Casimir bounds for Fe₁₀ as a sawtooth ring of 5 triangles

All 10 sites are Fe³⁺ (s = 5/2). H = Σ J Sᵢ·Sⱼ over 15 bonds (model values, cm⁻¹):
J = 50 on 1–3, 1–9, 3–5, 5–7, 7–9
J = 40 on 1–2, 1–10, 2–3, 3–4, 4–5, 5–6, 6–7, 7–8, 8–9, 9–10
Bound E₀, the lowest of its 6.0×10⁷ energies, by splitting H into solvable pieces.

Bounds are rounded outwards (lower ones down, upper ones up). Gaps, the slack and its shares come from the printed numbers.

If H is a sum of pieces, E₀ is at least the sum of their lowest eigenvalues. S(A) sums the spins on the sites A, so S(A)² = Σ s(s+1) + 2Σ Sᵢ·Sⱼ. Two such spins of sizes a and b, coupled to c (written a ⊗ b → c), have S(A)·S(B) = [c(c+1) − a(a+1) − b(b+1)]/2. Images are under the 10 symmetries generated by (2 10)(3 9)(4 8)(5 7) and (1 3)(4 10)(5 9)(6 8).

Minimizing each bond, E₀ ≥ −10×40×(5/2)×(5/2 + 1) − 5×50×(5/2)×(5/2 + 1) = −5687.5. That would need S₁·S(2,3,9,10) = −4×8.75 = −35, below its minimum −27.5.

A star is a site with some of its neighbours. A linear program shares the couplings among stars:
  25 S₁·S(2,3,9,10) ≥ −25×(5/2)×(10 + 1) = −687.5; likewise S₃·S(1,2,4,5), S₅·S(3,4,6,7), S₇·S(5,6,8,9) and S₉·S(1,7,8,10)
  15 S₁·S(2,10) ≥ −15×(5/2)×(5 + 1) = −225; likewise S₃·S(2,4), S₅·S(4,6), S₇·S(6,8) and S₉·S(8,10)
Pairs in several pieces get their full J: 25 + 15 = 40 on 1–2; 2×25 = 50 on 1–3 (and pairs equivalent by symmetry). So E₀ ≥ −5×687.5 − 5×225 = −4562.5. No weights do better: ⟨Sᵢ·Sⱼ⟩ = −7.5 on 1–2, 1–10, 2–3, 3–4, 4–5, 5–6, 6–7, 7–8, 8–9, 9–10; −6.25 on 1–3, 1–9, 3–5, 5–7, 7–9 obeys all such inequalities at this energy. But it makes S(1,2,3)² = 26.25 + 2×(−2×7.5 − 6.25) = −16.25, below its minimum 0.75.

Adding triangles:
  5 S₁·S(3,9) ≥ −5×(5/2)×(5 + 1) = −75; likewise S₃·S(1,5), S₅·S(3,7), S₇·S(5,9) and S₉·S(1,7)
  20 S(1,2,3)² ≥ 20×(1/2)×(3/2) = 15; likewise S(1,9,10)², S(3,4,5)², S(5,6,7)² and S(7,8,9)²
Pairs in several pieces get their full J: 40 + 2×5 = 50 on 1–3 (and pairs equivalent by symmetry). Subtract the squares' s(s+1) terms, 300×8.75 = 2625. So E₀ ≥ −5×75 + 5×15 − 2625 = −2925.

S(A)², S(B)² and S(A)·S(B) commute, so mixed pieces are solvable too, bonded or not:
  23.9 S₁·S(2,3,9,10) + 4.3 S(2,3,9,10)² is least at 5/2 ⊗ 6 → 7/2: 23.9×(−17.5) + 4.3×42 = −237.65 [5 images]
  0.3 S(1,3)·S(2,5,9) + 0.6 S(1,3)² is least at 2 ⊗ 15/2 → 11/2: 0.3×(−17) + 0.6×6 = −1.5 [5 images]
  −8.6 S(1,2)·S(4,5) + 3.6 S(1,2)² + 3.6 S(4,5)² is least at 0 ⊗ 0 → 0: −8.6×0 + 3.6×0 + 3.6×0 = 0 [5 images]
  −0.3 S₁·S(5,7) + 0.2 S(5,7)² is least at 5/2 ⊗ 1 → 7/2: −0.3×2.5 + 0.2×2 = −0.35 [5 images]
Pairs in several pieces get their full J: 23.9 + 8.6 + 7.2 + 0.3 = 40 on 1–2; 2×23.9 + 1.2 + 0.4 + 2×0.3 = 50 on 1–3; 8.6 − 8.6 = 0 on 1–4, 2–4; 8.6 + 2×0.3 − 2×0.3 − 8.6 = 0 on 1–5 (and pairs equivalent by symmetry). Subtract the squares' s(s+1) terms, 166×8.75 = 1452.5. So E₀ ≥ −5×237.65 − 5×1.5 − 5×0.35 − 1452.5 = −2650.

Any state's mean energy bounds E₀ from above. A collinear state with 2, 5, 9 down frustrates 1–3, 1–10, 3–4, 6–7, 7–8 and gives −4×312.5 − 6×250 + 4×250 + 312.5 = −1437.5. In a coupled state Sᵢ acts as gᵢS(A) (projection theorem), with g = 1 at first. Joining A to B adds the energy K times the product S(A)·S(B), where K = Σ J gᵢgⱼ over the bonds between them:
  Align S(1,8) to 5: g = 1/2.
  Align S(2,9) to 5: g = 1/2.
  Align S(3,7,10) to 15/2: g = 1/3.
  Align S(4,6) to 5: g = 1/2.
  S(1,8) with S(2,9), 5 ⊗ 5 → 5: product (30 − 30 − 30)/2 = −15, K = 2×40×(1/2)×(1/2) + 50×(1/2)×(1/2) = 32.5, energy −487.5; g scales by 1/2 and 1/2.
  S(1,2,8,9) with S(3,7,10), 5 ⊗ 15/2 → 5/2: product (8.75 − 30 − 63.75)/2 = −42.5, K = 2×50×(1/4)×(1/3) + 4×40×(1/4)×(1/3) = 65/3, energy −5525/6; g scales by (30 − 42.5)/8.75 = −10/7 and 17/7.
  S(1,2,3,7,8,9,10) with S₅, 5/2 ⊗ 5/2 → 2: product (6 − 8.75 − 8.75)/2 = −5.75, K = 2×50×(17/21) = 1700/21, energy −9775/21; g scales by 1/2 and 1/2.
  S(1,2,3,5,7,8,9,10) with S(4,6), 2 ⊗ 5 → 3: product (12 − 6 − 30)/2 = −12, K = 2×40×(17/42)×(1/2) + 2×40×(1/2)×(1/2) = 760/21, energy −3040/7.
So E₀ ≤ −487.5 − 5525/6 − 9775/21 − 3040/7 = −48470/21, with S = 3.

method | certified E₀ | relative gap to −2435.3
15 bonds | ≥ −5687.5 | 134%
+ 60 stars | ≥ −4562.5 | 87%
+ 5 triangles | ≥ −2925.0 | 20%
20 pieces as above | ≥ −2650.0 | 8.8%
best mixed pieces found (0.3 s) | ≥ −2645.4 | 8.6%
SDP, ⟨O†O⟩ ≥ 0 for O linear in the spins (7 moments, <0.1 s) | ≥ −2887.6 | 19%
SDP, O quadratic (128 moments, 0.1 s) | ≥ −2527.1 | 3.8%
collinear | ≤ −1437.5 | 41%
coupled | ≤ −2308.0 | 5.2%
matrix-product state (80 multiplets kept, S = 2, 6 s) | ≤ −2435.3 | 0

Uncertified ⟨Sᵢ·Sⱼ⟩, averaged over images, in the matrix-product state (coupled state in brackets): −3.53 (−3.25) on 1–2, −4.09 (−4.03) on 1–3. The last split's slack, −2435.3 + 2650 = 214.7, divides among its pieces by how far their means in that state (from unrounded correlations) exceed their minima:
piece | mean | minimum | share with images
−8.6 S(1,2)·S(4,5) + 3.6 S(1,2)² + 3.6 S(4,5)² | 20.4 | 0 | 48%
23.9 S₁·S(2,3,9,10) + 4.3 S(2,3,9,10)² | −219.9 | −237.65 | 41%
0.3 S(1,3)·S(2,5,9) + 0.6 S(1,3)² | 1.6 | −1.5 | 7%
−0.3 S₁·S(5,7) + 0.2 S(5,7)² | 1.3 | −0.35 | 4%